Ten spins with all-to-all anisotropic exchange: bounds from sums of squares

Ten spins ½ in a fully symmetric state have antiferromagnetic couplings along x and ferromagnetic ones along y, in a field (0, 0, 10). On the 11 states of S = 5, with [S_x, S_y] = iS_z,
H = 2 S_x² − S_y² − 10 S_z.
Bound the lowest eigenvalue E.

Bounds are rounded outwards (lower ones down, upper ones up). Gaps and percentages come from the printed numbers, unless stated otherwise.

A coherent state along the unit vector n has ⟨S_x²⟩ = 22.5 n_x² + 2.5, so ⟨H⟩ = 45 n_x² − 22.5 n_y² − 50 n_z + 2.5. At n = (0, 0, 1), E ≤ −47.50. At the unrounded minimum the curvatures of ⟨H⟩/S are 1.000 and 28.00, so harmonic fluctuations would lower its −47.500 by (√28.00 − √1.000)²/4, to −52.104 (uncertified). With m the projection on the unrounded best n, the states m = 4 and 3 lie 14.5 and 28.0 above m = 5, and |⟨5|H|3⟩| ≈ 10.1. Mixing m ≥ 3 gives E ≤ −50.740, m ≥ 1 gives E ≤ −51.508 and m ≥ −3 gives E ≤ −51.641.

Berezin–Lieb. H is an integral over coherent-state projectors, which resolve the identity, of a function found by S_x → 6 n_x and S_x² → 6·6.5 n_x² − 3. So E is at least that function's minimum on the sphere. The function is 78 n_x² − 39 n_y² − 60 n_z − 3. Adding 39 (n² − 1) and completing squares, E ≥ −3 − 39 − 30²/39 ≥ −65.08.

Real squares. Adding 1 times the Casimir S_x² + S_y² + S_z² = 30 gives H + 30 = 3 S_x² + S_z² − 10 S_z. Completing each square, E ≥ −30 − 5² ≥ −55.00. Equality would need the sharp values S_x = 0 and S_z = 5, against ΔS_x ΔS_y ≥ |⟨S_z⟩|/2 = 2.5.

Complex squares are positive too, and bring in the commutators:
A = 3.12 S_x + 0.6 iS_y, A†A = 9.7344 S_x² + 0.36 S_y² − 1.872 S_z,
B = 1.12 S_z − 4.7, B†B = 1.2544 S_z² − 10.528 S_z + 22.09.
With 1.12 times the Casimir,
H + 33.6 = 3.12 S_x² + 0.12 S_y² + 1.12 S_z² − 10 S_z = A†A/3.12 + B†B/1.12 + r S_y² − 4.7²/1.12,
where r = 0.12 − 0.6²/3.12 ≈ 0.0046 > 0. So E ≥ −33.6 − 4.7²/1.12 ≥ −53.33.

Diagonalization gives E ≤ −51.64195, which is about 4.14 below the best coherent state's −47.500. Gaps are shares of that 4.14. The ground state's unrounded moments give ⟨A†A/3.12⟩ ≈ 0.49, ⟨B†B/1.12⟩ ≈ 1.2 and ⟨r S_y²⟩ ≈ 0.033. The harmonic estimate is too low by 11%. The best sums of squares of polynomials of degree d in the spin give these bounds, beside the (uncertified) moments of their dual solutions. Each row has its own certificate, which isn't printed, so d = 1 can beat the rounded squares above.
d | operators | E ≥ | gap | ⟨S_x²⟩ | ⟨S_y²⟩ | ⟨S_z²⟩ | ⟨S_z⟩ | time
1 | 4 | −53.26438 | 39% | 0.39 | 11.48 | 18.12 | 4.26 | 20 ms
2 | 9 | −51.64353 | 0.038% | 0.78 | 7.07 | 22.15 | 4.61 | 60 ms
3 | 16 | −51.64196 | 0.00024% | 0.78 | 7.06 | 22.15 | 4.61 | 0.2 s
exact | – | −51.64196 | – | 0.78 | 7.06 | 22.15 | 4.61 | –

For other spins, with the linear terms multiplied by S/5, the energy, that scale and each method's gap are below. The row S = 5 uses the figures above, and the others unrounded ones.
S | E ≤ | scale | Berezin–Lieb | real squares | d = 1 | d = 2
5/2 | −12.97 | 1.73 | 477% | 117% | 65% | 0.051%
5 | −51.64 | 4.14 | 325% | 81% | 39% | 0.038%
10 | −204.45 | 9.46 | 245% | 59% | 25% | 0.045%
20 | −810.92 | 20.9 | 200% | 43% | 17% | 0.051%